Is there a bond in the 5gπ state of an electron and the charges 1 and 1/3?

An electron in ℝ³ has H = −½Δ − 1/r_A − 1/(3r_B) in atomic units, with A and B fixed R apart. In ξ = (r_A+r_B)/R and η = (r_B−r_A)/R, the level that becomes 5g in the united atom, 5gπ, has axial angular momentum m = 1, no node in ξ and 3 nodes in η. With its energy E(R), does W = E + 1/(3R) have a well, or dip under its limit at infinite R?

Bounds are rounded outwards (lower ones down, upper ones up), with the well's depth rounded down and distances after "good to" up. The percentage comes from the printed numbers.

2pπ, 3dπ, 4fπ and 5gπ never cross, so at large R they end at −1/8 (n = 2 on A), −1/18 (n = 3 on A), −1/32 (n = 4 on A) and −1/50 (n = 5 on A), 5gπ with parabolic numbers n₁ = 0, n₂ = 3. There W ≈ −1/50 − 15/(2R²) − 125/R³ (uncertified), which attracts at long range through the n = 5 state's dipole in the field of charge 1/3.

With E = −2p²/R², 2r_Ar_B(H−E) is the sum of X = −∂(ξ²−1)∂ + 1/(ξ²−1) + p²(ξ²−1) − (4/3)Rξ on ξ > 1 and Y = −∂(1−η²)∂ + 1/(1−η²) + p²(1−η²) − (2/3)Rη on |η| < 1. X's lowest eigenvalue α and Y's fourth β grow with p and cancel at the level, so 5gπ lies above a trial energy exactly when α + β > 0 there. On Laguerre and Legendre series, X and Y are diagonal plus a sum of squares. Dropping the squares beyond a cut gives exact floors under α and β, and zeroing the coefficients beyond it gives ceilings.
An uncertified scan of the curve suggests three distances, and their energies the trial value W = −0.0295, where p² = (1/6)R + 0.01475R²:
R = 30, p² ≈ 18.275: α ≥ −31.7 and β ≥ 31.8, so α + β ≥ 0.1.
R = 40, p² ≈ 30.267: α ≤ −40.19 and β ≤ 40.11, so α + β ≤ −0.08.
R = 50, p² ≈ 45.208: α ≥ −48.7 and β ≥ 50.9, so α + β ≥ 2.2.
So W is under −0.0295 at 40 but above it at 30 and 50, and has a minimum between. Shorter cuts at N Laguerre and L Legendre terms show how many that takes:
N | L | W(30) ≥ | W(40) ≤ | W(50) ≥ | well? | time
2 | 5 | −0.04233 | −0.02553 | −0.07147 | undecided | 5 ms
2 | 7 | −0.03201 | −0.02894 | −0.03733 | undecided | 5 ms
2 | 9 | −0.02994 | −0.02952 | −0.02821 | undecided | 5 ms
3 | 11 | −0.02922 | −0.02960 | −0.02763 | yes | 5 ms

Closer triples narrow it. W(36) is at least 5.6×10⁻⁵ under W(34) and 8.0×10⁻⁵ under W(38). W(35.8) is at least 5.6×10⁻⁷ under W(35.6) and 8.2×10⁻⁷ under W(36). W(35.78) is at least 7.3×10⁻⁹ under W(35.76) and 6.5×10⁻⁹ under W(35.8). So a minimum lies within 0.02 of 35.78, where W ≤ −0.02988.

Here are more enclosures along 5gπ. The kinetic energy T, and W's slope, which the virial theorem gives as −(W+T)/R from unrounded values, are uncertified.
R | E | W + 1/50 | T | slope
21 | [−0.04001, −0.04000] | [−0.00414, −0.00412] | 0.0443 | −0.00096
29 | [−0.04043, −0.04042] | [−0.00894, −0.00892] | 0.0378 | −0.00031
36 | [−0.03915, −0.03914] | [−0.00990, −0.00988] | 0.0296 | 8×10⁻⁶
45 | [−0.03615, −0.03614] | [−0.00875, −0.00873] | 0.0193 | 0.00021
57 | [−0.03186, −0.03185] | [−0.00602, −0.00600] | 0.0137 | 0.00022
89 | [−0.02518, −0.02517] | [−0.00144, −0.00142] | 0.0138 | 8.6×10⁻⁵
120 | [−0.02339, −0.02338] | [−0.00062, −0.00060] | 0.0193 | 1.1×10⁻⁵

To cover the gaps between these points, note that the product RE falls as R grows, with slope −T. So a floor under E at R keeps W ≥ −0.038 inwards as far as (RE + 1/3)/(−0.038):
E(120) ≥ −0.0234 gives RW ≥ −2.808 + 1/3, good to 66.
E(66) ≥ −0.0294 gives RW ≥ −1.9404 + 1/3, good to 43.
E(43) ≥ −0.0369 gives RW ≥ −1.5867 + 1/3, good to 33.
E(33) ≥ −0.0399 gives RW ≥ −1.3167 + 1/3, good to 25.9.
E(25.9) ≥ −0.0406 gives RW ≥ −1.05154 + 1/3, good to 19.
E(19) ≥ −0.0396 gives RW ≥ −0.7524 + 1/3, good to 11.1.
E(11.1) ≥ −0.0371 gives RW ≥ −0.41181 + 1/3, good to 2.1.
E(2.1) ≥ −0.0357 gives RW ≥ −0.07497 + 1/3, good to 0.
That is 8 steps. W ≥ −0.0315 takes 17 steps (0.1 s). W ≥ −0.0301 takes 45 steps (0.2 s).

So the least W for R ≤ 120 is in [−0.0301, −0.02988], a gap of 2.2% of the depth 0.00988 that comes next. 5gπ is bound by at least 0.00988 hartree (0.26 eV) against −1/50. Multiplying both charges by t, at R/t, multiplies E by t² and the repulsion by t³, so it stays bound for t < 1 + 0.00988×35.78/(1/3), which is at least 2.0.